Resonant atoms and molecules on the chain at filling 1

Each site of the infinite chain holds any number of atoms a and molecules b, with n = n_a + 2n_b. A site has 2 neighbours.
H = −Σ_⟨ij⟩ K_ij + Σ u_i, with K_ij = a_i†a_j + ½b_i†b_j + h.c. and u = n(n − 1) − n_b − ½(b†a² + h.c.).
Bound e, the lowest energy per site at mean density ⟨n⟩ = 1.

Bounds and percentage ranges are rounded outwards (lower ends down, upper ends up), and the tail's coefficients down. Gaps and other percentages come from the printed numbers.

Anderson's bound writes H as a sum of overlapping cluster Hamiltonians h, each at least its lowest level. A chemical potential handles the density: replacing u by v = u + 0.4n shifts e by 0.4. Each h conserves N = Σ n, so small N can be diagonalized (levels at or near the minimum are rounded down, to certified floors). For the tail of large N, h is bounded by a sum of one-site floors, since ±K_ij ≤ n_i + n_j, and b†a² + h.c. ≤ 4n_b + ¼n_a(n_a − 1) gives u ≥ −(19/8)n + (7/8)n².
A bond has h = −K₁₂ + ½(v₁ + v₂). On |b, 0⟩, |a, a⟩, |a², 0⟩ (symmetrized) it is [0.4, 0, −¼√2; 0, 0.4, −2; −¼√2, −2, 1.4]. For N = 0…5 the lowest levels are 0, −0.8, −1.1917, −1.153, −0.675, 0.255, and none is below 1.642 from there to N = 8. For whole n the floor is 0.4375n² − 1.9875n ≥ 2n − 9 on each end, so h ≥ 2N − 18, which is at least 0 from N = 9 on. So e ≥ −0.4 − 1.1917 ≥ −1.592.

For the star of bonds around a site, let h be 0.59u + 0.36n at the centre, plus the mean of 0.41u + 0.57n − K over its 2 neighbours. For N = 0…5 the lowest levels are 0, −0.386, −0.556, −0.5559, −0.392, −0.068, and none is below 0.416 from there to N = 11. For whole n the floor is 0.51625n² − 2.04125n ≥ n − 4.4775 on the centre and 0.17937n² − 0.70188n ≥ n − 4.02515 on each of 2 tips, so h ≥ N − 12.5278, which is at least −0.5278 from N = 12 on. The stars add up to H with u replaced by u + 0.93n, so e ≥ −0.93 − 0.556 ≥ −1.486.

Trial states bound e from above. The best Gutzwiller product of one-site states that was found has probabilities P(0), P(1), … ≈ 0.272, 0.491, 0.205, 0.030, 0.002, <0.001, … with |⟨a⟩| = 0.95 and |⟨b⟩| = 0.10. From its unrounded amplitudes, on-site energy 0.515 and hopping −1.814 give e ≤ −1.299. Products of clusters of 2 sites, holding 1/2 of the bonds, give −1.325. Matrix-product states of bond dimension 2, 4, 8 and 12 give −1.372, −1.383, −1.384 and −1.384.

In the table, a cluster's bonds first have equal weights within a class, each with its share of its ends. Then each u, n and bond gets its own weight. The chemical potential is optimized for every entry. Sectors up to the listed N are certified one by one, on symmetric states, which hold the lowest level by Perron–Frobenius. Gaps from the reweighted bounds to −1.384 are relative to T = 1.83, the size of the hopping energy in the matrix-product state.
clusters | sites | N ≤ | states in the largest sector | e ≥ (equal) | e ≥ (reweighted) | gap | seconds
bonds | 2 | 18 | 195 | −1.592 | −1.592 | 11% | 0.1
stars | 3 | 14 | 1124 | −1.489 | −1.486 | 5.6% | 0.5
4 consecutive sites | 4 | 18 | 26776 | −1.452 | −1.444 | 3.3% | 6

Once averaged over the lattice's symmetries, a state has the same ⟨n⟩, ⟨u⟩ and ⟨K⟩ throughout each class, and reweighting exploits that. The optimum of the equally weighted 4 consecutive sites has these uncertified averages:
part | averages | its best share of the class's u or K
α: 2 sites of degree 1 | ⟨n⟩ = 1.00, ⟨u⟩ = 0.382 | 0.18
β: 2 sites of degree 2 | ⟨n⟩ = 1.00, ⟨u⟩ = 0.431 | 0.82
2 bonds α–β | ⟨K⟩ = 1.88 | 0.50
1 bond β–β | ⟨K⟩ = 1.83 | 0.50
After reweighting, ⟨u⟩ = 0.422 on sites and ⟨K⟩ = 1.87 on bonds. Leaving the weights of n, of u or of the bonds unoptimized gives −1.444, −1.450 or −1.450. With all weights free, also making equivalent sites agree on every P(n) up to n = 4 gives −1.442. At the reweighted optimum (−1.444) the 4-site cluster has N = 4, and P(n) ≈ 0.240, 0.538, 0.205, 0.017, <0.001, … on a site of degree 2, against 0.248, 0.526, 0.204, 0.021, 0.001, <0.001, … in the matrix-product state. Thus −1.442 ≤ e ≤ −1.384, and the Gutzwiller bound is too high by 4.6% to 7.9% of T.

With the hopping scaled by s, using reweighted stars:
s | e ≥ | Gutzwiller e ≤
1/4 | −0.196 | −0.108
1/2 | −0.582 | −0.445
3/4 | −1.022 | −0.856
5/4 | −1.962 | −1.760
3/2 | −2.445 | −2.230
2 | −3.421 | −3.188
As e is concave in s, the true hopping energy at s = 1 is at least (−3.421 + 1.384)/1 = −2.037 and at most (−1.384 + 0.582)/0.5 = −1.604.